Testing eight moments of two qubits

X, Y, Z are Pauli matrices. Does any state have these means?
  (a) ⟨X₁⟩ = 0.6, ⟨X₂⟩ = 0.8, ⟨Z₁⟩ = −0.8, ⟨Z₂⟩ = 0, ⟨X₁X₂⟩ = 0.6, ⟨X₁Z₂⟩ = −0.1, ⟨Z₁X₂⟩ = −0.8, ⟨Z₁Z₂⟩ = 0
  (b) ⟨X₁⟩ = 0.6, ⟨X₂⟩ = 0.1, ⟨Z₁⟩ = −0.2, ⟨Z₂⟩ = −0.5, ⟨X₁X₂⟩ = −0.2, ⟨X₁Z₂⟩ = −0.9, ⟨Z₁X₂⟩ = 0.8, ⟨Z₁Z₂⟩ = 0.1
  (c) ⟨X₁⟩ = −0.8, ⟨X₂⟩ = −1, ⟨Z₁⟩ = 0.6, ⟨Z₂⟩ = 0, ⟨X₁X₂⟩ = 0.8, ⟨X₁Z₂⟩ = 0.1, ⟨Z₁X₂⟩ = −0.4, ⟨Z₁Z₂⟩ = 0
  (d) ⟨X₁⟩ = 0, ⟨X₂⟩ = 0.6, ⟨Z₁⟩ = −0.6, ⟨Z₂⟩ = 0.2, ⟨X₁X₂⟩ = 0, ⟨X₁Z₂⟩ = 0.8, ⟨Z₁X₂⟩ = −1, ⟨Z₁Z₂⟩ = 0.1

(a) For A = x₁ + x₂·Z₁ + x₃·iY₁ + x₄·Z₁X₂ + x₅·Z₁Z₂ with real x, every state has ⟨A†A⟩ = xᵀMx ≥ 0. Here Mᵢⱼ is the real part of ⟨Oᵢ†Oⱼ⟩, for the operators O in A:
  M₁₁ = 1; M₁₂ = ⟨Z₁⟩; M₁₃ = 0; M₁₄ = ⟨Z₁X₂⟩; M₁₅ = ⟨Z₁Z₂⟩
  M₂₂ = 1; M₂₃ = ⟨X₁⟩; M₂₄ = ⟨X₂⟩; M₂₅ = ⟨Z₂⟩
  M₃₃ = 1; M₃₄ = ⟨X₁X₂⟩; M₃₅ = ⟨X₁Z₂⟩
  M₄₄ = 1; M₄₅ = 0
  M₅₅ = 1
With the given numbers, M = [[1, −0.8, 0, −0.8, 0], [−0.8, 1, 0.6, 0.8, 0], [0, 0.6, 1, 0.6, −0.1], [−0.8, 0.8, 0.6, 1, 0], [0, 0, −0.1, 0, 1]]. No principal 2 × 2 minor is negative. Completing squares,
  10xᵀMx = (1/10)(−x₃ + 10x₅)² + (2/5)(5x₁ − 4x₂ − 4x₄)² + (2/45)(9x₂ + 15x₃ + 4x₄)² + (2/117)(15x₃ + 13x₄)² − (513/130)x₃².

The squared forms are independent, so a negative coefficient makes xᵀMx negative for some x, and no state has these means. For example, A = 2 + Z₁ − iY₁ + Z₁X₂ demands 7 + 4⟨Z₁⟩ + 4⟨Z₁X₂⟩ − 2⟨X₁⟩ + 2⟨X₂⟩ − 2⟨X₁X₂⟩ ≥ 0, but 7 + 4·(−0.8) + 4·(−0.8) − 2·0.6 + 2·0.8 − 2·0.6 = −0.2.

(b) With the given numbers, M = [[1, −0.2, 0, 0.8, 0.1], [−0.2, 1, 0.6, 0.1, −0.5], [0, 0.6, 1, −0.2, −0.9], [0.8, 0.1, −0.2, 1, 0], [0.1, −0.5, −0.9, 0, 1]]. Completing squares,
  10xᵀMx = (1/10)(10x₁ − 2x₂ + 8x₄ + x₅)² + (1/10)(6x₂ + 10x₃ − 2x₄ − 9x₅)² + (1/45)(3x₂ − 13x₄ + 9x₅)² + (1/1305)(87x₂ + 70x₄)² − (125/29)x₄².

No state has these means: A = 1 + Z₁ − 2iY₁ − Z₁X₂ − Z₁Z₂ demands 8 + 2⟨Z₁⟩ − 2⟨Z₁X₂⟩ − 2⟨Z₁Z₂⟩ − 4⟨X₁⟩ − 2⟨X₂⟩ − 2⟨Z₂⟩ + 4⟨X₁X₂⟩ + 4⟨X₁Z₂⟩ ≥ 0, but 8 + 2·(−0.2) − 2·0.8 − 2·0.1 − 4·0.6 − 2·0.1 − 2·(−0.5) + 4·(−0.2) + 4·(−0.9) = −0.2.

(c) With the given numbers, M = [[1, 0.6, 0, −0.4, 0], [0.6, 1, −0.8, −1, 0], [0, −0.8, 1, 0.8, 0.1], [−0.4, −1, 0.8, 1, 0], [0, 0, 0.1, 0, 1]]. Completing squares,
  10xᵀMx = (1/10)(x₃ + 10x₅)² + (2/5)(5x₁ + 3x₂ − 2x₄)² + (1/40)(16x₂ − 20x₃ − 19x₄)² − (1/10)(x₃ + 15x₄)² + (175/8)x₄².

No state has these means: A = 1 − 2Z₁ − iY₁ − Z₁X₂ demands 7 − 4⟨Z₁⟩ − 2⟨Z₁X₂⟩ + 4⟨X₁⟩ + 4⟨X₂⟩ + 2⟨X₁X₂⟩ ≥ 0, but 7 − 4·0.6 − 2·(−0.4) + 4·(−0.8) + 4·(−1) + 2·0.8 = −0.2.

(d) With the given numbers, M = [[1, −0.6, 0, −1, 0.1], [−0.6, 1, 0, 0.6, 0.2], [0, 0, 1, 0, 0.8], [−1, 0.6, 0, 1, 0], [0.1, 0.2, 0.8, 0, 1]]. Completing squares,
  10xᵀMx = (2/5)(5x₃ + 4x₅)² + (2/5)(−5x₁ + 3x₂ + 5x₄)² + (1/40)(16x₂ + 5x₅)² + (1/4760)(40x₁ + 119x₅)² − (40/119)x₁².

No state has these means: A = 3 + iY₁ + 3Z₁X₂ − Z₁Z₂ demands 20 + 18⟨Z₁X₂⟩ − 6⟨Z₁Z₂⟩ + 6⟨X₁X₂⟩ − 2⟨X₁Z₂⟩ ≥ 0, but 20 + 18·(−1) − 6·0.1 − 2·0.8 = −0.2.